The best shape of cluster for the Emery model on the CuO₂ plane

Spin-½ holes move on an infinite two-dimensional lattice with sites A, B and C in each cell. A is copper, and the rest oxygen. Each cell's bonds, with the far end's cell offset in brackets, are A–B, A–C, B–A(1,0), C–A(0,1). Coordination numbers are 4 for A, and 2 for B and C.

  H = −Σ_bonds t T_ij + Σ_sites [U d_i + ε n_i],

with T_ij = Σ_σ (c†_iσ c_jσ + h.c.), n_i = n_i↑ + n_i↓ and d_i = n_i↑ n_i↓. Here t = 1; U = 6, ε = 0 on A; U = 4, ε = 2 on B and C. There are n = 5/12 holes per site, or 5/4 per cell, and e is the ground-state energy per site.

Which of these clusters of six sites gives the highest lower bound on e? Sites are named by position, so B10 is site B of cell (1,0).
  (a) A01 B01 A10 C10 A11 B11
  (b) A00 B00 C00 A01 B01 A10
  (c) A01 B01 C01 C10 A11 C11
  (d) A01 B01 C10 A11 B11 C11

Bounds are rounded outwards (lower ones down, upper ones up). Gaps come from the printed numbers.

Averaging a ground state over the lattice's symmetries keeps its energy and gives equivalent terms equal means. The equivalent sites are B ~ C. So if a cluster operator h has the same total coefficient, for each type of term, as one cell of H − μ Σ n_i, then 3e − 1.25μ = ⟨h⟩, which is at least the lowest level λ of h over all sectors of particle number and Sᶻ. Each bound has its own best μ, and a cluster's means refer to a mixture of the lowest states of h with the right density. A cell has four bonds, so with the sites numbered as listed, equal weights are:
cluster | bonds | shape | weight of a bond | of a site (A, B)
(a) | 12 25 34 45 56 | tree | 4/5 | 1/3, 2/3
(b) | 12 13 26 34 45 | path | 4/5 | 1/3, 2/3
(c) | 12 13 25 45 56 | tree | 4/5 | 1/2, 1/2
(d) | 12 24 34 45 46 | tree | 4/5 | 1/2, 1/2

Upper bounds come from trial states. Uncorrelated sites, filled at random so as to minimize just the on-site terms, have energy 1/6. A Hartree–Fock state (local spins up to 0.31, a net spin of 0.07 per site) gives e ≤ −0.3370. Separate strips holding 15/16 of the bonds, in matrix-product states of bond dimension 120, give e ≤ −0.3718. A gap is the distance from a lower bound to −0.3718, relative to the energy 1/6 + 0.3718 ≈ 0.5385 gained over the uncorrelated sites.

Each bound is at its best μ. N lists the particle numbers in one optimal mixture, with uncertified probabilities.
cluster | equal weights | optimized weights | gap | N | seconds
(a) | −0.6274 | −0.5503 | 33% | 3 | 0.3
(b) | −0.6288 | −0.5748 | 38% | 3 | 0.4
(c) | −0.6097 | −0.5621 | 35% | 2 (0.50), 3 (0.50) | 0.3
(d) | −0.6232 | −0.5427 | 32% | 2 (0.50), 3 (0.50) | 0.3

Cluster (d) is best after optimization, while with equal weights (c) is best. Reweighting helps (d) most, by 0.0805.

The weights of (b), at μ = −0.15, round to
  h = −1.04 T_12 − 1.22 T_13 − 0.57 T_26 − 0.95 T_34 − 0.22 T_45 + 4.15 d_1 + 1.65 d_4 + 0.2 d_6 + 3.24 d_2 + 4.63 d_3 + 0.13 d_5 + 1.77 n_2 + 2.36 n_3 + 0.17 n_5 − 0.09 n_1 + 0.05 n_4 + 0.19 n_6.
With 0, 1, 2, … holes the lowest levels are about 0.00, −1.08, −1.529, −1.537, −1.46, −1.17, −0.81, 0.17, 1.68, 4.76, 9.31, 15.28, 22.90. The proved minimum gives e ≥ [−1.5368 − 0.15 × 1.25]/3 ≥ −0.5748.

The weights of (a), at μ = 0.03, round to
  h = −1.28(T_12 + T_34)/2 − 2.32(T_25 + T_45)/2 − 0.4 T_56 + 0.69(d_1 + d_3)/2 + 5.31 d_5 + 7.41(d_2 + d_4)/2 + 0.59 d_6 + 3.77(n_2 + n_4)/2 + 0.17 n_6 + 0.27(n_1 + n_3)/2 − 0.3 n_5.
The levels are about 0.00, −1.33, −1.670, −1.688, −1.56, −1.35, −0.97, −0.06, 1.22, 3.88, 8.59, 14.81, 21.82. The proved minimum gives e ≥ [−1.6884 + 0.03 × 1.25]/3 = −0.5503.

For (d), at μ = 0.29, h is the sum over rows of the coefficient times the average of the operators.
operators | equal share | mean at equal shares (uncertified) | optimized coefficient, rounded
T_ij, total −4:
  T_12 | 1/5 | 0.82 | −1.01
  T_24 | 1/5 | 0.90 | −1.46
  T_34, T_45, T_46 | 3/5 | 0.80 | −1.53
d_i on A, total 6:
  d_1 | 1/2 | 0.01 | 0.73
  d_4 | 1/2 | 0.11 | 5.27
d_i on B and C, total 8:
  d_2 | 1/4 | 0.02 | 5.11
  d_3, d_5, d_6 | 3/4 | 0.004 | 2.89
n_i on B and C, total 3.42:
  n_2 | 1/4 | 0.39 | 2.6
  n_3, n_5, n_6 | 3/4 | 0.21 | 0.82
n_i on A, total −0.29:
  n_1 | 1/2 | 0.64 | 0.05
  n_4 | 1/2 | 0.84 | −0.34
The levels are about 0.00, −1.43, −1.991, −1.990, −1.69, −1.34, −0.81, 0.31, 1.47, 3.28, 5.74, 11.80, 20.26. The proved minimum gives e ≥ [−1.9913 + 0.29 × 1.25]/3 ≥ −0.5430. A separate certificate, not shown, has less rounded coefficients, and its own minimum over all particle numbers gives −0.5427. Equal weights let ⟨n_4⟩ exceed ⟨n_1⟩ by 0.20, and the optimum brings both to about 0.75.

The gap 0.1709 of (d) splits among the terms of H by the difference of their uncertified means:
term | coefficient per site | mean in the bound | in the best trial state | part of the gap
T_ij | −4/3 | 0.7377 | 0.5803 | 0.2099
d_i on A | 2 | 0.0435 | 0.0388 | −0.0094
d_i on B and C | 8/3 | 0.0066 | 0.0054 | −0.0032
n_i on B and C | 4/3 | 0.2522 | 0.2324 | −0.0264

Two shapes can share H, each adding its own λ. Pairing (d) with (a), (b) or (c) gains nothing at this precision.

Result: −0.5427 ≤ e ≤ −0.3718, a gap of 32%. The lower bound comes from the separate certificate for cluster (d). The best mean-field energy found, −0.3370, is too high by 0.0348 to 0.2057.

With U tripled, the optimized bounds become (a) −0.4658, (b) −0.5052, (c) −0.4692 and (d) −0.4402, so the lead is unchanged.